The one-dimensional exponential model of [Li–H–H]²⁺

Three electrons on a continuous line repel by w(r) = exp(−r/2), in atomic units. Fixed nuclei of charges 3, 1 and 1 at x = −2, 0.5 and 2 attract each with v(x) = −3 exp(−|x + 2|/2) − exp(−|x − 0.5|/2) − exp(−|x − 2|/2). E is the lowest doublet, and E′ the lowest quartet. Nuclear repulsion is not included.

Bounds, including those on v, orbital energies and Onsager's cost, are rounded outwards (lower ones down, upper ones up). Gaps and the percentage recovered come from the printed numbers.

Cutting the line at ±11 with Neumann conditions can only lower E, and v ≥ −0.039 outside. With one, two or three electrons out there, their repulsion dropped and the rest bounded as below, the energy is at least −4.469 − 0.039 = −4.508, −2.555 − 2 × 0.039 = −2.633 or −3 × 0.039 = −0.117. So a lower bound for |x| < 11 holds on the whole line, up to −4.508.

At the nuclei, v(−2) = −3 − exp(−1.25) − exp(−2) = −3.422, v(0.5) = −3 exp(−1.25) − 1 − exp(−0.75) = −2.332 and v(2) = −3 exp(−2) − exp(−0.75) − 1 = −1.878. Inside the cuts, orbitals 1 to 4 have energies of at least −2.555, −1.905, −1.401, −0.982. Dropping w gives E ≥ −2 × 2.555 − 1.905 = −7.015.

Onsager: w is positive definite, so the three electrons with countercharges 1.5, 0.7 and 0.3 at −2, 0.5 and 2 have energy ≥ 0, self-terms included. In place of their repulsion, v becomes −1.5 exp(−|x + 2|/2) − 0.3 exp(−|x − 0.5|/2) − 0.7 exp(−|x − 2|/2), at a cost of ½(3 + 1.5² + 0.7² + 0.3²)w(0) + 0.21w(1.5) + 1.05w(2.5) + 0.45w(4) ≤ 3.376. The new levels inside the cuts give E ≥ −2 × 1.159 − 0.803 − 3.376 = −6.497, recovering 40% of w's effect (about 1.31).

A preliminary trial state gives E ≤ −5.7. Bazley's inequality w ≥ P[P(w + c)⁻¹P]⁻¹P − c holds for any projection P and shift c > 0. If P keeps the orbital products with energy under the cutoff −5.7 + 3c, all others stay at or above −5.7, and a finite matrix gives the bound. Projected singly, the pairs in the orbitals (1,1,2), even or odd under exchange, would trade means for harmonic means:
pair | number | ⟨w⟩ | 1/⟨1/(w + 0.2)⟩ − 0.2
(1,1) even | 1 | 0.677 | 0.622
(1,2) odd | 1.5 | 0.421 − 0.074 ≈ 0.347 | 0.304
(1,2) even | 0.5 | 0.421 + 0.074 ≈ 0.495 | 0.402
First order is about −7.015 + 0.677 + 1.5 × 0.347 + 0.5 × 0.495 ≈ −5.570. The cutoff −5.1 keeps 14 doublets and gives −5.727. The best trial state's main configurations in the first eight orbitals have these uncertified weights.
orbitals | energy | in that matrix's lowest state | in the best trial state
(1,1,2) | −2 × 2.555 − 1.905 = −7.015 | 0.8219 | 0.8153
(1,1,3) | −2 × 2.555 − 1.401 = −6.511 | 0.1308 | 0.1316
(1,1,4) | −2 × 2.555 − 0.982 = −6.092 | 0.0267 | 0.0286
(1,2,3) | −2.555 − 1.905 − 1.401 = −5.861 | 0.0151 | 0.0154
(1,2,4) | −2.555 − 1.905 − 0.982 = −5.442 | 0.0028 | 0.0040
(2,2,3) | −2 × 1.905 − 1.401 = −5.211 | 0.0008 | 0.0011
(1,2,2) | −2.555 − 2 × 1.905 = −6.365 | 0.0014 | 0.0008
all others | – | 0.0005 | 0.0032

Rayleigh–Ritz with walls at ±11 gives upper bounds, and gaps are relative to w's effect, 1.31.
c | cutoff | Neumann states | lower | upper | gap | time
0.2 | −5.1 | 14 | −5.727 | −5.699 | 2.1% | 30 ms
0.5 | −4.2 | 43 | −5.7124 | −5.7034 | 0.69% | 40 ms
1 | −2.7 | 173 | −5.7080 | −5.7051 | 0.22% | 60 ms
2 | 0.3 | 1071 | −5.70643 | −5.70568 | 0.057% | 0.59 s
With fewer states, Neumann cuts at ±4 give −5.759 inside and −5.752 outside, and walls there give −5.655. Neumann cuts at ±6 give −5.707 inside and −4.933 outside, and walls there give −5.705. Altogether −5.70643 ≤ E ≤ −5.70568.

The same method encloses the other state.
state | bound without w (inside the cuts) | main orbitals and weight | lower | upper | minus E
lowest quartet | −5.861 | (1,2,3), 92% | −4.939817 | −4.939755 | [0.765863, 0.766675]

Moving the three nuclei gives:
spacings | nuclear repulsion | that plus E | E′ − E
1.5, 0.5 | w(0.5) + 3w(1.5) + 3w(2) = 3.2995 | [−3.45151, −3.45058] | [1.14736, 1.14864]
2, 1 | w(1) + 3w(2) + 3w(3) = 2.3796 | [−3.8013, −3.7998] | [0.90825, 0.91002]
2.5, 1.5 | w(1.5) + 3w(2.5) + 3w(4) = 1.737887 | [−3.96855, −3.96779] | [0.765863, 0.766675]
3, 2 | w(2) + 3w(3) + 3w(5) = 1.2835 | [−4.0506, −4.0492] | [0.69663, 0.69838]
4, 3 | w(3) + 3w(4) + 3w(7) = 0.7197 | [−4.1003, −4.0972] | [0.66818, 0.67207]
The total falls at each step outwards.